Effective mass along ∇y from the ground state's density, in a rectangular lattice with plane group p2mg

In the infinite continuum, H = −∇² + (∇²√ρ)/√ρ has ground state √ρ, where

ρ = 1 + 0.6 C₁ − 0.3 C₂
C₁ = cos y
C₂ = sin x sin 2y

The coordinates are the phases of the reciprocal basis vectors, in which ∇² = ∂x² + 0.5∂y². For small k along ∇y the lowest band is φ|k|². Bound φ = m/m*, which is also a mean-field condensate's superfluid fraction at this density.

Bounds are rounded outwards (lower ones down, upper ones up). Percentages come from the printed numbers.

For periodic u, the state √ρ exp(iκ(y + u)) has energy κ²J, where J = ⟨ρ|∇(y + u)|²⟩ is a mean over the cell. The best u is exact to order κ², so φ = min J/0.5. Subdividing the cell proves 0.22 ≤ ρ ≤ 1.78, so φ ≥ 0.22. By Cauchy–Schwarz, any conserved current also gives a lower bound. A uniform one gives φ ≥ 1/⟨1/ρ⟩ ≥ 0.74, and straight streamlines (Leggett) the mean of each line's harmonic mean, φ ≥ 0.74. At fixed y, ρ averages to 1 + 0.6 cos y, so the best u(y) gives the harmonic mean of that, φ ≤ 0.81.

Any u has a residual r = ∇·ρ∇(y + u), and correcting it would lower J by exactly ⟨r (−∇·ρ∇)⁻¹ r⟩. Replacing ρ there by its extremes puts the minimum between J − R/0.22 and J − R/1.78, where R = ⟨r (−∇²)⁻¹ r⟩. These seven waves are needed, with −∇²f = tf:

wave | t | mean square
f₁ = sin y | 0.5 | 1/2
f₂ = sin x cos 2y | 3 | 1/4
f₃ = sin x cos y | 1.5 | 1/4
f₄ = sin 2y | 2 | 1/2
f₅ = sin x cos 3y | 5.5 | 1/4
f₆ = sin 4y | 8 | 1/2
f₇ = cos 2x sin 4y | 12 | 1/4

∇y·∇C₁ = −0.5 f₁ and ∇y·∇C₂ = f₂. So u = 0 has r = −0.3 f₁ − 0.3 f₂ and R = 0.3²×(1/2)/0.5 + 0.3²×(1/4)/3 ≈ 0.09750, giving 0.11 ≤ φ ≤ 0.90, which gains nothing from below. Next vary u in f₁ and f₂.

−∇·(C₁∇f₁) = (1/2) f₄
−∇·(C₂∇f₁) = −(1/4) f₃ − (3/4) f₅
−∇·(C₁∇f₂) = f₃ + 2 f₅
−∇·(C₂∇f₂) = f₆ − (3/2) f₇

With coefficients c₁ and c₂, J = 0.5 + 0.3 c₁ + 0.15 c₂ + 0.25 c₁² + 0.75 c₂². Near its minimum, u = −0.6 f₁ − 0.1 f₂ has J ≈ 0.403 and
r = 0.105 f₃ + 0.18 f₄ + 0.255 f₅ − 0.03 f₆ + 0.045 f₇.
Then R ≈ 0.0130 (its largest parts being 62% from f₄, 23% from f₅ and 14% from f₃), so 0.68 ≤ φ ≤ 0.80. The best u has the symmetry of ∇y·∇ρ, and all such waves up to a cutoff give:

symmetrized waves in u | J/0.5 ≤ | φ ≥ | φ ≤ | width/(1 − φ) | time
5 with t ≤ 3 | 0.783 | 0.738 | 0.777 | 17% | 0.9 ms
11 with t ≤ 8.5 | 0.7719 | 0.7606 | 0.7705 | 4.3% | 0.9 ms
25 with t ≤ 19 | 0.76829 | 0.76766 | 0.76822 | 0.24% | 0.3 s
56 with t ≤ 48 | 0.768072 | 0.768055 | 0.768070 | 0.0065% | 1 ms
124 with t ≤ 104.5 | 0.76806575 | 0.76806566 | 0.76806574 | 3.4×10⁻⁵% | 9 ms

So 1.30197188 ≤ m*/m ≤ 1.30197203. Second order in ρ − 1 gives 1 − 0.09750/0.5, which is provably too high, by about 16% of 1 − φ. Along ∇x, φ lies in [0.990, 0.991], so that direction is lighter.

Changing the modulation gives:

ρ | second order | certified φ
1 + 0.3 C₁ − 0.15 C₂ | 0.951 | [0.949, 0.950]
1 − 0.3 C₂ | 0.985 | [0.984, 0.985]
1 + 0.6 C₁ | 0.820 | [0.799, 0.801]